Six neutrons in the 0h11/2 shell with a Gaussian force: bounds on the ground state

Six neutrons occupy one j = 11/2 orbit, a finite basis of 12 states, as in the simplest model of ¹²⁶Sn on a ¹²⁰Sn core. In MeV,
H = −2 n₀ − 0.78 n₂ − 0.27 n₄ − 0.06 n₆ + 0.1 n₈ + 0.24 n₁₀,
where n_J counts the pairs of angular momentum J = 0, 2, …, 10. The pair energies come, scaled and rounded, from an attraction ∝ exp(−r²/μ²) in even partial waves, and a repulsion half as strong in odd ones, with μ = 1 in units of the oscillator length. Bound E, the lowest of the 58 levels with any total spin I.

After allowing for any numerical error, bounds are rounded outwards (lower ones down, upper ones up), and the certificate's collected terms down. Gaps and percentages come from the printed numbers.

⟨H⟩ depends only on the mean n_J ≥ 0, so minimizing it under any conditions that every state obeys bounds E from below. There are 6·5/2 = 15 pairs, so E ≥ 15·(−2) = −30. That minimum has n₀ = 15.

The square of the rank-k multipole operator (k = 1, …, 11) can't be negative. Recoupled into pairs, it is G_k = 6 + 2 Σ R_k(J) n_J ≥ 0, with R_k(J) = −12{11/2 11/2 J; 11/2 11/2 k} (a 6j symbol). With v particles unpaired (the seniority), the quasi-spin Casimir gives n₀ = (6 − v)(8 − v)/24. The levels divide into 1 with v = 0, 5 with v = 2, 27 with v = 4 and 25 with v = 6, so n₀ ≤ 2.

Of these 12 inequalities the minimum violates seven. Each step imposes the violated one that raises the bound most. Only the closest runners-up are named, and bounds come from the unrounded minima.
1. G₁₁ = 6 − (58786 n₀ + 35530 n₂ + 10659 n₄ + 1463 n₆ + 77 n₈ + n₁₀)/29393 is −24 there. Imposing G₁₁ ≥ 0 gives E ≥ −6.1259, at n₀ ≈ 2.69 and n₆ ≈ 12.31. In its place, G₁ (which was −24) would give −12.5280, G₃ (which was −24) would give −13.9950 and n₀ ≤ 2 would give −14.1400.
2. G₁ = 6 − (286 n₀ + 262 n₂ + 206 n₄ + 118 n₆ − 2 n₈ − 154 n₁₀)/143 is −9.54 there. Imposing G₁ ≥ 0 gives E ≥ −4.8490, at n₀ ≈ 2.82, n₆ ≈ 7.08 and n₁₀ ≈ 5.10. In its place, G₉ (which was −8.9) would give −5.0760, G₅ (which was −7.7) would give −5.6570 and n₀ ≤ 2 would give −5.6882.
3. Imposing n₀ ≤ 2 gives E ≥ −4.1869, at n₀ = 2, n₂ ≈ 1.40, n₆ ≈ 6.28 and n₁₀ ≈ 5.33. In its place, G₉ (which was −5.2) would give −4.3613.
4. G₅ = 6 − (14586 n₀ − 102 n₂ − 5695 n₄ + 4953 n₆ − 2445 n₈ + 4851 n₁₀)/7293 is −5.79 there. Imposing G₅ ≥ 0 gives E ≥ −4.1013, at n₀ = 2, n₂ = 35/23, n₆ ≈ 2.93, n₈ = 130/23 and n₁₀ ≈ 2.90. In its place, G₉ (which was −1.8) would give −4.1013.
Now all 12 hold. For a certificate, subtract the conditions with rounded multipliers, collect terms, and give all 15 pairs the lowest coefficient:
H ≥ H − 0.5046 G₁₁ − 0.1444 G₁ − 0.7667 (2 − n₀) − 0.0148 G₅
≥ −5.516200 + 0.094300 n₀ + 0.094314 n₂ + 0.109446 n₄ + 0.094322 n₆ + 0.094340 n₈ + 0.094353 n₁₀
≥ −5.516200 + 15·0.094300 ≥ −4.1017. The unrounded certificate, which isn't printed, proves the stronger −4.1013.
Leaving out one group at a time, the linear program falls to −13.2185 without the odd-rank G_k, and can spare seniority or the even-rank G_k.

Trial states in this sector bound E from above. The one of seniority 0, with n_J ≈ 2.00, 1.00, 1.80, 2.60, 3.40, 4.20, gives E ≤ −4.0739. The best vector in 58 determinants (10 ms), with n_J ≈ 2.00, 1.01, 1.77, 2.60, 3.43, 4.18, gives E ≤ −4.0742. The best vector's excess of 0.0275 MeV over −4.1017 comes from the certificate's terms (multiplier times value in the unrounded state), led by 0.015146·1.77 for n₄ (97%).

For O of the form a†a†a† (T1) or a†a†a (T2), the three-body terms of O†O + OO† ≥ 0 cancel, which leaves 28 matrix conditions on the n_J, of size ≤ 6. Step 4 violates 18, above all T2 at rank 5/2. That one implies −75 n₀ − 42 n₂ + 225 n₄ − 24 n₆ + 46 n₈ − 46 n₁₀ ≥ 0, where step 4 has −158, and this cut alone gives −4.0855. With all 28, a minimum (uncertified) has n_J ≈ 2.00, 1.01, 1.77, 2.61, 3.44, 4.18.
conditions | E ≥ | gap | time
sum rules | −30.0000 | 733% | <1 ms
linear program | −4.1013 | 0.77% | 1 ms
+ T1 | −4.0863 | 0.34% | 20 ms
+ T2 | −4.0743 | 0.0028% | 60 ms
Gaps to the upper bound are shares of the 3.5356 MeV of binding below −0.5386, the mean energy of all states. So −4.0743 ≤ E ≤ −4.0742 MeV, with the lower bound from the T2 row, whose own certificate isn't printed.

At fixed I, Σ J(J + 1) n_J is fixed too, and each spin gets its own two lower bounds and upper bound. Here are eight of them.
I | levels | linear program | + T1, T2 | E ≤
0 | 3 | −4.11 | −4.08 | −4.07
2 | 4 | −3.23 | −2.95 | −2.84
3 | 3 | −2.63 | −2.18 | −1.37
4 | 6 | −3.10 | −2.84 | −2.35
5 | 3 | −2.45 | −2.03 | −1.43
6 | 7 | −2.88 | −2.63 | −2.13
7 | 4 | −2.20 | −1.80 | −1.29
8 | 6 | −2.58 | −2.34 | −1.96
The ground state lies at or below −4.07. Run on all 17 possible spins, listed or not, the linear program proves that it has I = 0, the least bound among the rest being −3.23 at I = 2.